Quantum bond vibrations in a C₁₄H₁₀⁻ skeleton with one four-membered ring, one six-membered ring and one eight-membered ring

In a Su–Schrieffer–Heeger model without Coulomb terms, 15 π electrons in all, each of spin ½, move on 14 carbon atoms, bonded along 1–2–3–4–5–6–1, 3–8–9–10–11–12–13–14–7–8, 4–7. The one-electron matrix h has −t on each of the 16 bonds, and each t is the coordinate of its own untruncated oscillator, with the potential (t − 1)²/κ and the quantum ω. In units of an unstrained bond's hopping, κ = 0.8 and ω = 0.1. Enclose the ground energy E, counted from the free oscillators' zero-point energy.

Bounds are rounded outwards (lower ones down, upper ones up), and both terms of a bond's energy are rounded so as to lower it. The tables' gaps come from the printed numbers.

At t = 1, det(x + h) = (x⁷ + 4x⁶ − 14x⁴ − 8x³ + 12x² + 7x − 1)(x⁷ − 4x⁶ + 14x⁴ − 8x³ − 12x² + 7x + 1). The occupied Hückel levels are −2.521, −1.855, −1.530, −1.477, −1.054, −0.746, −0.120, 0.120, the last singly, which give −18.486. A Lewis structure that doubles 1–6, 2–3, 4–5, 7–14, 8–9, 10–11, at t = 1.8, gives E ≤ −6·2.8 = −16.8.

At any geometry the electrons' energy is at least −tr|X| + μ, with X = h − μ, and tr|X| ≤ tr(A + XA⁻¹X)/2 for every matrix A > 0. That is quadratic in the t's, so H lies above a set of softened harmonic oscillators. For μ = 0 and a diagonal A, each atom adds −A/2. A bond gains −ct², with c the mean of 1/A on its two atoms, and its ground energy is −c/(1 − κc) + (ω/2)(√(1 − κc) − 1).
A = 2.3, as in McClelland's bound, gives E ≥ −14·1.15 − 16(0.6667 + 0.0097) = −26.9224. Better, take A = 2.2 on the ten atoms with two bonds and 2.6 on the four atoms with three bonds:
eight bonds of type 2–2: c = 5/11, 1 − κc = 7/11, energy −0.7143 − 0.0102
four bonds of type 2–3: c = 60/143, 1 − κc = 95/143, energy −0.6316 − 0.0093
four bonds of type 3–3: c = 5/13, 1 − κc = 9/13, energy −0.5556 − 0.0084
So E ≥ −(10·2.2 + 4·2.6)/2 − 8·0.7245 − 4·0.6409 − 4·0.564 = −26.8156.

From above, relaxing the bonds to t = 1 + κp, with p the bond order, moves the levels to −3.56, −2.79, −2.25, −2.22, −1.59, −1.14, −0.31, 0.31, at an elastic cost of 4.470. From the unrounded levels, that determinant gives E ≤ −22.925, and mixing in states with one phonon and one electron–hole pair gives E ≤ −22.989 (20 ms). The tables give upper minus lower bound relative to the upper bound's gain over Hückel, here 4.503. The choice A = |X|, with μ at the Fermi level, makes the inequality exact at one geometry, but here μ lies on the half-filled level, so |X| is singular. The first two rows are worked above, and the last bound is a separate certificate with a full matrix A.
A | E ≥ | gap
a number | −26.9224 | 87%
by number of bonds | −26.8156 | 85%
optimized (30 ms) | −23.434 | 9.9%

The optimized A leaves frequencies of 0.16, 0.31, 0.34, 0.47, 0.56, 0.59, 0.59, 0.62, 0.68, 0.71, 0.73, 0.76, 0.78, 0.79, 0.80, 0.83 times ω. Against the determinant it loses 0.509, 38% of that in the potential's minimum and 62% in zero-point energy, while the phonon admixture gains 0.064. Uncertified:
bonds | relaxed t | mean t in the lower bound
1–2, 5–6 | 1.53 | 1.52
1–6 | 1.52 | 1.52
2–3, 4–5 | 1.51 | 1.51
3–4 | 1.42 | 1.41
3–8, 4–7 | 1.29 | 1.29
7–8 | 1.25 | 1.28
7–14, 8–9 | 1.57 | 1.53
9–10, 13–14 | 1.42 | 1.45
10–11, 12–13 | 1.56 | 1.52
11–12 | 1.43 | 1.46

one change | range of relaxed t | E ≥, optimized A | E ≤ | gap
ω = 0.03 | as above | −23.207 | −22.945 | 5.9%
ω = 0.3 | as above | −24.004 | −23.097 | 20%
ω = 0.5 | as above | −24.507 | −23.187 | 28%
ω = 1 | as above | −25.624 | −23.364 | 46%
κ = 0.1 | 1.03 to 1.07 | −19.154 | −19.049 | 19%
κ = 0.2 | 1.06 to 1.14 | −19.776 | −19.611 | 15%
κ = 0.3 | 1.10 to 1.21 | −20.391 | −20.174 | 13%
κ = 1.2 | 1.37 to 1.89 | −25.887 | −25.250 | 9.4%
κ = 1.5 | 1.47 to 2.13 | −27.749 | −26.952 | 9.4%